Raising a lower bound with T1 and T2 operators, a few at a time: 5 electrons in 6 orbitals of H₂B···H···CH₃ with H1 1.28 Å from B and 1.48 Å from C

The reacting complex H₂B···H···CH₃, with H1 1.28 Å from B and 1.48 Å from C, in a straight line. Bond lengths in Å: B–H4 1.16. We keep 5 electrons in 6 localized ROHF/cc-pVDZ orbitals of the doublet, and freeze the other 12. Filled in the mean field: 1 = σ(B–H4), 2 = σ(B–H1–C). Half filled: 3 = sp(B) − sp(C). Empty: 4 = p(B), 5 = σ*(B–H4), 6 = σ*(H1–B).

Let a_p and b_p remove an up and a down electron from orbital p, and E_pq = a_p†a_q + b_p†b_q. Then H = Σ h_pq E_pq + ½ Σ (pq|rs) (E_pq E_rs − δ_qr E_ps) is defined by these rounded integrals, with h_pq = h_qp and (pq|rs) = (qp|rs) = (rs|pq). Any others are set to zero. That can drop small repulsion integrals, apart from their mean field, which we add to h. With that and the rounding, this H is only a model of the active space. Energies are in millihartree.
h11 = −2051, h22 = −2146, h33 = −1504, h44 = −1621, h55 = −1255, h66 = −1282, h12 = −75, h13 = −36, h15 = −89, h16 = 61, h23 = −117, h25 = −49, h26 = −81, h35 = −40, h36 = 165, h56 = 54
(11|11) = 640, (11|22) = 302, (11|33) = 228, (11|44) = 408, (11|55) = 583, (11|66) = 327, (22|22) = 578, (22|33) = 407, (22|44) = 367, (22|55) = 326, (22|66) = 559, (33|33) = 484, (33|44) = 262, (33|55) = 240, (33|66) = 404, (44|44) = 481, (44|55) = 419, (44|66) = 381, (55|55) = 579, (55|66) = 348, (66|66) = 579
(14|14) = 34, (15|15) = 132, (16|16) = 14, (23|23) = 91, (24|24) = 25, (25|25) = 14, (26|26) = 123, (34|34) = 11, (36|36) = 67, (45|45) = 29, (46|46) = 22, (56|56) = 16
(11|12) = 10, (11|13) = −23, (11|15) = −52, (11|23) = 68, (11|25) = 24, (11|26) = −39, (11|35) = 24, (11|36) = −69, (11|56) = −10, (22|13) = 19, (22|15) = 55, (22|16) = −26, (22|23) = 49, (22|26) = 102, (22|36) = −21, (22|56) = −11, (33|13) = 21, (33|15) = 31, (33|16) = −10, (33|23) = −68, (33|26) = 24, (33|36) = 68, (44|12) = 13, (44|15) = 72, (44|16) = −11, (44|23) = 85, (44|26) = −39, (44|36) = −78, (55|13) = −21, (55|15) = −47, (55|23) = 76, (55|25) = 16, (55|26) = −40, (55|35) = 18, (55|36) = −74, (66|13) = 15, (66|15) = 60, (66|16) = −22, (66|23) = 41, (66|26) = 105, (66|36) = −21
(13|15) = 13, (14|24) = 15, (14|45) = 28, (14|46) = −14, (15|23) = 20, (15|26) = −11, (15|35) = −13, (15|36) = −18, (16|56) = 12, (23|26) = −16, (23|36) = −64, (24|34) = 16, (24|45) = 12, (24|46) = −20, (25|35) = 10, (25|56) = −12, (26|36) = 21, (34|46) = −15, (35|56) = −10, (45|46) = −12

E₀ is the lowest energy of this finite-basis H for 5 electrons with total spin 1/2. ⟨H⟩ is linear in the moments γ_pq = ⟨E_pq⟩ and Γ(pq|rs) = ⟨E_pq E_rs⟩ − δ_qr γ_ps, the spin-free one- and two-electron reduced density matrices (RDMs). As H is real, we can take the state to be real, with γ_pq = γ_qp and Γ(pq|rs) = Γ(rs|pq) = Γ(qp|sr). Minimizing ⟨H⟩ over all values of the moments that meet a chosen set of necessary conditions is a semidefinite program, and gives a lower bound (the variational 2-RDM method, or bootstrap).

Our operators are the excitations E_pq, the triplet excitations M_pq = √6 b_p†a_q, the singlet pairs S_pq = b_q a_p + b_p a_q, the triplet pairs T_pq = √6 a_q a_p, the hole pairs S† and T†, and c_p = √2 a_p and c†. The square roots only clear fractions. Averaging a state over all directions of its spin leaves γ and Γ unchanged, so we always do so, for trial states too. Then γ and Γ determine the averages of our operators' products, through ⟨a_p†a_q⟩ = γ_pq/2, ⟨a_p†b_r†b_s a_q⟩ = [2Γ(pq|rs) + Γ(ps|rq)]/6 and ⟨a_p†a_r†a_s a_q⟩ = [Γ(pq|rs) − Γ(ps|rq)]/6, and the same with a and b exchanged.

The N-representability conditions that we impose are:
- Sum rules, two for the number of electrons and one for the total spin: Σ γ_pp = 5, Σ_r Γ(pq|rr) = 4γ_pq and Σ Γ(pq|qp) = −4.
- The square O†O has ⟨O†O⟩ ≥ 0 for every real combination O of the operators in a chosen basis, so that their moment matrix ⟨A†B⟩ is positive semidefinite. It has a block for each type of operator, and the constant 1 counts as type E. Complete blocks give the P (S, T), Q (S†, T†) and G (E, M) conditions.

For a cubic operator O, the three-body terms cancel in the anticommutator {O†, O} = O†O + OO†, which we take as its square. So ⟨{O†, O}⟩ ≥ 0 is one more condition on the same moments (Erdahl). Cubic operators in the basis get blocks of their own, with entries ⟨{A†, B}⟩. The blocks Ec and Ma hold the products E_pq c_r (spin 1/2) and M_pq a_r (spin 3/2), and if complete they give the T2 condition. Sc and Ta hold S_pq c_r (spin 1/2) and T_pq a_r (spin 3/2), and give T1. Not all are independent, as S_pq c_r + S_qr c_p + S_rp c_q = 0.

This H is small enough to diagonalize, so we do that first. To make a trial state, we take the main kets of the exact lowest state, and optimize and round their amplitudes. This trial state, which we don't normalize, gives an upper bound. In its kets, pq creates the singlet pair a_p†b_q† + a_q†b_p†, pp creates a_p†b_p†, and a lone p creates a_p†.
ψ = 500|11 22 3⟩ − 40|22 55 3⟩ − 38|11 36 2⟩ − 36|11 66 3⟩ − 18|11 26 3⟩ − 15|22 44 3⟩ − 11|11 44 3⟩ + 10|11 33 2⟩ + 10|11 44 2⟩ − 9|11 22 6⟩ + 8|12 44 3⟩ + 7|11 66 2⟩ − 6|11 33 6⟩ + 6|15 33 2⟩ + 5|22 33 5⟩ − 5|22 55 1⟩ + 4|11 22 5⟩ + 4|15 22 6⟩ − 3|11 55 3⟩ − 3|22 33 1⟩ − 3|23 55 6⟩ + 3|55 66 3⟩ − 2|11 23 5⟩ + 2|11 55 2⟩ − 2|12 55 3⟩ − 2|12 66 3⟩ + 2|15 26 3⟩ + 2|22 36 1⟩ + 2|22 44 1⟩ − 2|22 66 3⟩ − 2|25 44 3⟩ + |16 44 3⟩ − |22 36 5⟩ − |23 44 6⟩ − |26 55 3⟩ + |44 66 3⟩
Its energy is U ≈ −6323.968, and its correlation energy, counted from its first ket, is 31. The orbitals hold 1.98, 1.98, 1.00, 0.00, 0.01 and 0.02 electrons, each rounded separately. By the gap we mean U minus the lower bound, and by a gain or loss a rise or fall of the lower bound. We also use E₀ to judge our progress and decide when to stop.

We start with every linear and quadratic operator in the basis. The bound is then −6330.55.

At each step we look for single operators or small groups that would rule out the current minimizer, and shortlist them, mainly by cheap estimates that use ψ. We try each candidate by solving again, and keep the one that raises the bound most per operator. Those that we show or work through are picked afterwards: the winner, and a sample that favours large gains and violations. Choices are made before rounding, and ties or very near ties are broken arbitrarily. Gains, losses and computed bounds follow from the rounded gaps, so a very small gain or loss shows as zero. Moments, matrix entries, weights and other diagnostics are each rounded from unrounded values, so they can disagree in the last digits, or show as zero when small. Numbers are computed in floating point unless they are called proved. Proved bounds are rounded outwards, and the windows between them come from the printed numbers, as do percentages. By the minimizer we mean the optimal moments, taken near their analytic centre if they aren't unique.

The dual solution is a certificate: it writes ⟨H⟩ as the bound plus nonnegative terms, such as weighted squares. A term's slack is its value in ψ, so the slacks add up to the gap and show where the bound, or ψ, falls short. In a tight certificate, an operator's square can therefore have a large weight only if the operator nearly annihilates ψ. A certificate's split into squares isn't unique, so squares that we quote in different places can come from different splits. If a square averages to −v at the minimizer, forcing it up to zero should raise the bound by about kv²/2, where k is its stiffness. A new operator often gains more than that, since it allows other squares too. One extra solve gives the stiffness of every square: 1/k = gᵀ(∇²Φ)⁻¹g, where g is the gradient of that average with respect to the independent moments, and Φ = −μ Σ log det is the interior-point solver's barrier, summed over the blocks and scalar inequalities, at the central path's point with μ = gap/200.

Step 1. The gap is 6.58. We try 21 candidates, and show 9.
Slack in each block or other part of the certificate, leaving out any that rounds to zero: E 2.3, M 1.9, S 1.3, S† 0.6, T 0.5.
Terms with most slack, taking at most one from each block: the square of M22 − 0.38 M55 − 0.38 M26 − 0.35 M11 + … with weight 21 has 0.9; the square of E11 + 0.93 E55 + 0.55 E44 − 1.92 + … with weight 226 has 0.8; the square of S44 + 0.5 S26 + 0.44 S55 + 0.34 S15 + … with weight 48 has 0.6.
(a) The minimizer has Γ(22|33) = 1.94 (1.98 in ψ) and Γ(23|32) = −0.948 (−0.980 in ψ; coefficient 91 in ⟨H⟩, counting every term with this moment). For A = T23a6,
⟨{A†, A}⟩ = 6 − 3γ22 − 3γ33 − 3γ66 + Γ(22|33) + Γ(22|66) − Γ(23|32) − Γ(26|62) + Γ(33|66) − Γ(36|63) = −0.025
So O = A has ⟨{O†, O}⟩ = −0.025, against 0.0037 in ψ.
Adding T23a6 would give the enlarged matrix the lowest eigenvalue −0.025, whose eigenvector's square has stiffness 2900, which suggests a gain of 0.91. It gains 1.01.
(b) The minimizer has γ33 = 0.984 (1.000 in ψ). For A = E31c5,
⟨{A†, A}⟩ = 2γ33 + Γ(11|55) + 2Γ(13|31) − Γ(33|55) = −0.0032
So O = A has ⟨{O†, O}⟩ = −0.0032, against 0.0037 in ψ.
Adding E31c5 would give eigenvalue −0.0032 and stiffness 730, so we expect less than 0.01. It gains 0.01.
(c) The minimizer has Γ(23|32) = −0.948 (−0.980 in ψ; coefficient 91 in ⟨H⟩). For A = M22a3,
⟨{A†, A}⟩ = 3γ22 − 3Γ(22|22) − Γ(22|33) − 2Γ(23|32) = −0.032
So O = A has ⟨{O†, O}⟩ = −0.032, against 0.015 in ψ.
Adding M22a3 would give eigenvalue −0.032 and stiffness 970, so we expect 0.50. It gains 0.46.
Gains from other candidates: E31c5 and E35c1 → 0.11; E35c1 → 0.09; S14c5 → 0.22; S15c4 → 0.08; S46c2 → 0.07; T23a4 and T24a6 → 0.06.
We keep T23a6, which takes three electrons from σ(B–H1–C), sp(B) − sp(C) and σ*(H1–B).

Step 2. The gap is 5.57. We try 23 candidates, and show 10.
(a) For A = E25c1,
⟨{A†, A}⟩ = 2γ22 − Γ(11|22) + Γ(11|55) + 2Γ(25|52) = −0.0014
So O = A has ⟨{O†, O}⟩ = −0.0014, against 0.0053 in ψ.
Adding E25c1 would give eigenvalue −0.0014 and stiffness 2100, so we expect less than 0.01. It gains 0.01.
(b) The minimizer has γ44 = 0.020 (0.005 in ψ). For A = S45c1,
⟨{A†, A}⟩ = 4 − 2γ11 − 2γ44 − 2γ55 + Γ(11|44) + Γ(11|55) + 2Γ(44|55) + 2Γ(45|54) = −0.0064
So O = A has ⟨{O†, O}⟩ = −0.0064, against 0.00094 in ψ.
Adding S45c1 would give eigenvalue −0.0064 and stiffness 3600, so we expect 0.07. It gains 0.14.
(c) The minimizer has γ44 = 0.020 (0.005 in ψ). For A = T14a5 and B = T24a5,
⟨{A†, A}⟩ = 6 − 3γ11 − 3γ44 − 3γ55 + Γ(11|44) + Γ(11|55) − Γ(14|41) − Γ(15|51) + Γ(44|55) − Γ(45|54) = −0.008
⟨{A†, B}⟩ = −3γ12 + Γ(12|44) + Γ(12|55) − Γ(14|42) − Γ(15|52) = −0.016, ⟨{B†, B}⟩ = 6 − 3γ22 − 3γ44 − 3γ55 + Γ(22|44) + Γ(22|55) − Γ(24|42) − Γ(25|52) + Γ(44|55) − Γ(45|54) = 0.05
So O = A + 0.3B has ⟨{O†, O}⟩ = −0.013, against 0.0041 in ψ.
Adding T14a5 and T24a5 would give eigenvalue −0.012 and stiffness 3600, so we expect 0.26. They gain 0.40, and separately they gain 0.16 and 0.00.
Gains from other candidates: E12c5, E21c5 and E44c5 → 0.19; E21c5 → 0.04; E35c1 → 0.05; M11a5, M12a5 and M21a5 → 0.39; S14c5 → 0.05; T14a5 → 0.16; T15a6 → 0.01.
We keep T14a5 and T24a5. Since T24a5 takes an electron from the nearly empty p(B), and its adjoint puts an electron into the nearly full σ(B–H1–C), both nearly annihilate ψ, and its square averages to only 0.059 there. The new certificate has T24a5 in the square of T14a5 + 0.24 T24a5, with weight 50, and its cross terms with T24a5 supply 24 of the coefficient 26 of Γ(12|44) in ⟨H⟩.

Step 3. The gap is 5.17. We try 31 candidates, and show 5.
The off-diagonal moments that lower the minimizer's energy most, relative to ψ, are Γ(26|26) = −0.168 (−0.142 in ψ; coefficient 123 in ⟨H⟩), Γ(11|23) = −0.071 (−0.049 in ψ; coefficient 136 in ⟨H⟩) and Γ(22|23) = −0.035 (−0.022 in ψ; coefficient 98 in ⟨H⟩).
Gains from some candidates: M22a3, M23a6, M62a3 and M63a6 → 0.63; M22a3, M62a3 and M63a6 → 0.18; S45c1 → 0.08; T12a4 → 0.02; T13a6 → 0.07.
A larger group can help where its members can't. So when progress is slow, we may also add many of a block's operators at once, and repeatedly drop those that the certificate needs least. Of the groups along the way that are small enough for one step (never over 14) and keep over 15% of the gain that the pruning starts with, we take the one that gains most per operator. Blocks that are hardly violated or lack fewer than four operators are left out. A dash means that the operators added gain too little to be worth pruning, or that pruning left no such group. In blocks Ec, Ma and Sc the pruning starts from only 64 of the missing operators.
block | lowest eigenvalue if complete | missing operators | gain from all | group left by pruning | its gain | per operator
Ec | −0.028 | 216 | 4.18 | E11c2, E11c4, E12c1, E14c1, E14c4, E22c2, E25c1, E32c2, E32c6, E33c2, E36c2, E36c6, E44c2, E66c2 | 0.23 | 0.016
Ma | −0.024 | 90 | 1.87 | M22a3, M23a6, M62a3, M63a6 | 0.63 | 0.16
Sc | −0.028 | 90 | 2.89 | S14c5, S22c6, S33c6, S44c1, S44c2, S44c6, S45c1, S55c1, S66c2 | 0.45 | 0.050
Ta | −0.0059 | 17 | 0.17 | – | – | –
We keep M22a3, M23a6, M62a3 and M63a6.

Step 4. The gap is 4.54. We try 48 candidates, and show 8.
The minimizer has γ44 = 0.021 (0.005 in ψ). For A = T14a5, B = T23a4 and C = T24a5,
⟨{A†, A}⟩ = 6 − 3γ11 − 3γ44 − 3γ55 + Γ(11|44) + Γ(11|55) − Γ(14|41) − Γ(15|51) + Γ(44|55) − Γ(45|54) = 0.00296
⟨{A†, B}⟩ = −Γ(12|53) + Γ(13|52) = −0.0019, ⟨{B†, B}⟩ = 6 − 3γ22 − 3γ33 − 3γ44 + Γ(22|33) + Γ(22|44) − Γ(23|32) − Γ(24|42) + Γ(33|44) − Γ(34|43) = 0.015
⟨{A†, C}⟩ = −3γ12 + Γ(12|44) + Γ(12|55) − Γ(14|42) − Γ(15|52) = −0.0134, ⟨{B†, C}⟩ = 3γ35 − Γ(22|35) + Γ(23|52) + Γ(34|45) − Γ(35|44) = −0.0032, ⟨{C†, C}⟩ = 6 − 3γ22 − 3γ44 − 3γ55 + Γ(22|44) + Γ(22|55) − Γ(24|42) − Γ(25|52) + Γ(44|55) − Γ(45|54) = 0.061
So O = A + 0.2B + 0.2C has ⟨{O†, O}⟩ = −0.00038, against 0.0027 in ψ.
Adding T23a4 would give eigenvalue −0.00043 and stiffness 12000, so we expect less than 0.01. It gains 0.00.
Other candidates:
add | lowest eigenvector of the enlarged matrix | eigenvalue −v | eigenvector's square in ψ | k | kv²/2 | gain
E12c5, E21c5, E25c1 | 0.9 E21c5 − 0.3 E12c5 − 0.2 E25c1 | −0.0065 | 0.0091 | 1000 | 0.02 | 0.01
E12c5, E21c5, E35c1 | 0.8 E21c5 − 0.5 E35c1 − 0.2 E12c5 | −0.0080 | 0.0069 | 1800 | 0.06 | 0.04
M11a3 | 0.9 M11a3 − 0.3 M22a3 + 0.2 M63a6 + … | −0.014 | 0.0046 | 310 | 0.03 | 0.02
M11a5, M12a5, M21a5 | 0.8 M21a5 + 0.5 M11a5 + 0.2 M12a5 + … | −0.0061 | 0.0047 | 3100 | 0.06 | 0.09
M12a5, M21a5, M51a5 | 0.8 M21a5 − 0.5 M51a5 + 0.2 M12a5 + … | −0.0050 | 0.0046 | 2500 | 0.03 | 0.05
S14c5 | S14c5 | −0.010 | 0.0009 | 3100 | 0.16 | 0.12
S14c5, S45c1 | 0.8 S14c5 − 0.7 S45c1 | −0.017 | 0.0007 | 2000 | 0.29 | 0.25
We keep S14c5 and S45c1. Since S14c5 takes an electron from the nearly empty p(B), and its adjoint puts an electron into the nearly full σ(B–H4), both nearly annihilate ψ, and its square averages to only 0.0009 there. The new certificate has S14c5 in the square of S45c1 − 0.81 S14c5, with weight 19, and its cross terms with S14c5 supply 30 of the coefficient 34 of Γ(14|41) in ⟨H⟩.

Step 5. The gap is 4.29. We try 48 candidates, and show 7.
The minimizer has γ44 = 0.013 (0.005 in ψ) and Γ(45|54) = −0.004 (0.000 in ψ; coefficient 29 in ⟨H⟩). For A = S45c1 and B = S25c4,
⟨{A†, A}⟩ = 4 − 2γ11 − 2γ44 − 2γ55 + Γ(11|44) + Γ(11|55) + 2Γ(44|55) + 2Γ(45|54) = 0.00062
⟨{A†, B}⟩ = γ12 − Γ(12|55) + Γ(14|42) − Γ(15|52) = 0.0058, ⟨{B†, B}⟩ = 4 − 2γ22 − 2γ44 − 2γ55 + Γ(22|44) + 2Γ(22|55) + 2Γ(25|52) + Γ(44|55) = 0.037
So O = A − 0.15B has ⟨{O†, O}⟩ = −0.00029, against 0.0014 in ψ.
Adding S25c4 would give eigenvalue −0.00029 and stiffness 31000, so we expect less than 0.01. It gains 0.00.
Other candidates:
add | eigenvector | −v | in ψ | k | kv²/2 | gain
M11a3 | 0.7 M11a3 − 0.5 M22a3 + 0.4 M63a6 + 0.03 M23a6 + … | −0.0064 | 0.0051 | 420 | 0.01 | 0.02
M32a3 | 0.8 M22a3 − 0.5 M63a6 − 0.05 M23a6 − 0.03 M32a3 + … | −0.0021 | 0.0043 | 15000 | 0.03 | 0.09
M43a4 | 0.7 M43a4 − 0.7 M63a6 + 0.3 M22a3 + 0.03 M62a3 + … | −0.0038 | 0.0012 | 720 | 0.01 | 0.03
M55a6 | 0.8 M63a6 − 0.5 M22a3 + 0.4 M55a6 − 0.04 M62a3 + … | −0.0010 | 0.0028 | 6100 | <0.01 | 0.01
S45c2 | 0.9 S45c1 − 0.5 S14c5 + 0.3 S45c2 | −0.0027 | 0.0021 | 13000 | 0.05 | 0.09
T34a5 | T14a5 + 0.2 T24a5 + 0.023 T34a5 | −0.0014 | 0.0029 | 18000 | 0.02 | 0.03
We keep M32a3, which takes two electrons from σ(B–H1–C) and sp(B) − sp(C) and puts one into sp(B) − sp(C).

Step 6. The gap is 4.20. We try 48 candidates, and show 13.
(a) The minimizer has Γ(44|44) = 0.012 (0.005 in ψ) and Γ(46|64) = −0.006 (0.000 in ψ; coefficient 22 in ⟨H⟩). For A = M43a4, B = M63a6 and C = M62a3,
⟨{A†, A}⟩ = 3γ44 − Γ(33|44) − 2Γ(34|43) − 3Γ(44|44) = 0.0013
⟨{A†, B}⟩ = −Γ(44|66) − 2Γ(46|64) = 0.0052, ⟨{B†, B}⟩ = 3γ66 − Γ(33|66) − 2Γ(36|63) − 3Γ(66|66) = 0.0106
⟨{A†, C}⟩ = 2Γ(24|46) + Γ(26|44) = 0.000, ⟨{B†, C}⟩ = Γ(23|36) − Γ(26|33) + 3Γ(26|66) = 0.120, ⟨{C†, C}⟩ = 3γ66 + Γ(22|33) − 2Γ(22|66) − Γ(23|32) − Γ(26|62) − 2Γ(33|66) − Γ(36|63) = 2.96
So O = A − 0.7B + 0.03C has ⟨{O†, O}⟩ = −0.0032, against 0.0026 in ψ.
Adding M43a4 would give eigenvalue −0.0038 and stiffness 730, so we expect 0.01. It gains 0.03.
(b) The minimizer has Γ(13|31) = −0.980 (−0.992 in ψ; coefficient 0 in ⟨H⟩). For A = M11a3 and B = M22a3,
⟨{A†, A}⟩ = 3γ11 − 3Γ(11|11) − Γ(11|33) − 2Γ(13|31) = −0.0018
⟨{A†, B}⟩ = −Γ(11|22) − 2Γ(12|21) = 0.0053, ⟨{B†, B}⟩ = 3γ22 − 3Γ(22|22) − Γ(22|33) − 2Γ(23|32) = 0.013
So O = A − 0.3B has ⟨{O†, O}⟩ = −0.0038, against 0.0060 in ψ.
Adding M11a3 would give eigenvalue −0.0068 and stiffness 360, so we expect 0.01. It gains 0.02.
(c) The minimizer has γ44 = 0.013 (0.005 in ψ). For A = S14c5, B = S45c1 and C = S34c5,
⟨{A†, A}⟩ = 4 − 2γ11 − 2γ44 − 2γ55 + 2Γ(11|44) + Γ(11|55) + 2Γ(14|41) + Γ(44|55) = 0.0010
⟨{A†, B}⟩ = −2 + γ11 + γ44 + γ55 − Γ(11|44) − Γ(14|41) + Γ(15|51) − Γ(44|55) − Γ(45|54) = 0.0007, ⟨{B†, B}⟩ = 4 − 2γ11 − 2γ44 − 2γ55 + Γ(11|44) + Γ(11|55) + 2Γ(44|55) + 2Γ(45|54) = 0.0006
⟨{A†, C}⟩ = −2γ13 + 2Γ(13|44) + Γ(13|55) + 2Γ(14|43) = −0.057, ⟨{B†, C}⟩ = γ13 − Γ(13|44) − Γ(14|43) + Γ(15|53) = 0.029, ⟨{C†, C}⟩ = 4 − 2γ33 − 2γ44 − 2γ55 + 2Γ(33|44) + Γ(33|55) + 2Γ(34|43) + Γ(44|55) = 1.98
So O = A − 0.8B + 0.04C has ⟨{O†, O}⟩ = −0.0030, against 0.0030 in ψ.
Adding S34c5 would give eigenvalue −0.0019 and stiffness 10000, so we expect 0.02. It gains 0.04.
Gains from other candidates: E12c5 and E21c5 → 0.02; M11a4, M22a4 and M41a2 → 0.00; M11a5, M12a5 and M21a5 → 0.06; M12a6 and M22a6 → 0.01; M33a6 → 0.03; S11c6, S12c6 and S22c6 → 0.02; S12c4, S23c4 and S36c4 → 0.03; S45c2 → 0.08; S45c3 → 0.04; T34a5 → 0.04.
We keep S45c2, which takes three electrons from σ(B–H1–C), p(B) and σ*(B–H4).

At steps 2 and 4 we also tried adding many operators at once and pruning them, but got no better small group. With 11 operators added, the bound is −6328.09 and the gap is 4.12. We stop here, after trying two more steps and undoing them, because they gain little per operator. The first one's best candidate, M43a4, would gain only 0.04. Adding many operators at once and pruning them gives no better small group.

To judge what completing one block would gain, we can add up kv²/2 over the negative eigenvectors that it would have at the last minimizer:
block | lowest eigenvalue | Σ kv²/2 | gain
Ec | −0.022 | 4.9 | 3.18
Ma | −0.015 | 0.71 | 0.91
Sc | −0.027 | 1.6 | 2.24
Ta | −0.0039 | 0.02 | 0.09
Completing every cubic block would leave a gap of 0.769.

To see which of the first 5 choices still matter, we take each out of the final basis in turn:
operators | gain when added | loss if removed now
T23a6 | 1.01 | 0.00
T14a5, T24a5 | 0.40 | 0.35
M22a3, M23a6, M62a3, M63a6 | 0.63 | 0.78
S14c5, S45c1 | 0.25 | 0.33
M32a3 | 0.09 | 0.08

Call an orbital full if it holds over 1.5 electrons in ψ, empty if under 0.5, and otherwise half-full. This is what the bound loses when a whole class of operators is taken out of the basis, leaving aside the constant and any linear operators:
block | takes electrons from | puts them into | operators | loss
Ma | full, half-full | full | 1 | 0.67
Ma | empty, half-full | full | 1 | 0.49
Ma | full, half-full | half-full | 1 | 0.08
Ma | full, half-full | empty | 1 | 0.50
Ma | empty, half-full | empty | 1 | 0.73
Sc | empty, empty, full | – | 3 | 0.33
Ta | empty, empty, full | – | 2 | 0.35
Ta | empty, full, half-full | – | 1 | 0.00

A cheaper search takes the candidate with the highest score per operator at each step, without trying the others. Let −v be the lowest eigenvalue that the candidate's block would have at the minimizer, and s the average in ψ of that eigenvector's square. To offset the factors √6, we divide the violations in blocks Ma and Ta by 1.5 before comparing them. From the same start, each score picks up to 11 operators, and stops sooner if it finds no candidate that fits. These are its picks, and the gap after each:
By the violation v: M22a3 → 6.12; E35c1 → 6.06; T23a6 → 5.52; E21c5 → 5.44; S45c1 → 5.33; S14c5 → 5.29; E44c5 → 5.21; S24c5 → 5.11; E31c5 → 5.09; E12c5 → 5.02; T14a5 → 4.95.
By the relative violation v/(v + s): S14c5 → 6.36; S45c1 → 6.22; T23a6 → 5.38; T14a5 → 5.25; S35c1 → 5.24; S45c2 → 5.05; T24a5 → 4.90; S13c5 → 4.89; S33c5 → 4.87; S16c5 → 4.86; S14c3 → 4.83.
By their product v²/(v + s): T23a6 → 5.57; E35c1 → 5.52; S45c1 → 5.40; S14c5 → 5.35; E21c5 and E44c5 → 5.21; T14a5 → 5.15; S45c2 → 4.99; E12c5 and E31c5 → 4.91; T24a5 → 4.79.
By the estimate kv²/2, capped at gap × v/(v + s): T23a6 → 5.57; T14a5 and T24a5 → 5.17; S45c1 → 5.09; S14c5 → 4.97; S45c2 → 4.90; M32a6 → 4.83; E12c5 and E21c5 → 4.78; M33a6 → 4.72; M62a6 → 4.61.
The search above left 4.12 after 11 operators.

The sum-of-squares certificate for the conditions that we chose, rounded to rational numbers and verified in exact arithmetic, proves E₀ ≥ −6328.09. These are some of its main squares:
weight | operator | slack
401 | E15 + 0.08 E51 + 0.07 E44 − 0.07 E11 + … | 0.19
153 | E11 + 0.94 E55 + 0.71 E44 − 2.69 + … | 0.60
122 | M26 − 0.09 M22 − 0.08 M62 + 0.07 M33 + … | 0.24
82 | S11† − 0.25 S15† − 0.15 S13† + 0.15 S12† + … | 0.16
77 | E22 + 0.94 E66 + 0.71 E23 − 2 + … | 0.37
41 | M63a6 − 0.97 M22a3 − 0.07 M62a3 + 0.07 M23a6 + … | 0.25
To see why M26 and M62 go together, note that M26|11 66 3⟩ = −M62|11 22 3⟩. These kets have amplitudes −36 and 500 in ψ, so they cancel in M26 − 0.072 M62. Its square averages to 0.018 in ψ, against 0.049 for M26 alone.
The sum E22 + E66 counts the electrons in σ(B–H1–C) and σ*(H1–B) together, and that number fluctuates much less than its parts: its variance is 0.0046 in ψ, against 0.033 for E22 alone.
Note that M63a6|11 26 3⟩ = −M62a3|11 22 3⟩. These kets have amplitudes −18 and 500 in ψ, so they cancel in M63a6 − 0.036 M62a3. Its square averages to 0.0052 in ψ, against 0.010 for M63a6 alone.

With the trial state, we have proved −6328.09 ≤ E₀ ≤ −6323.96, a window of 4.13, or 13% of ψ's correlation energy. Our earlier diagonalization gave E₀ ≈ −6324.12, so the lower bound is off by 3.97 and the upper by 0.16.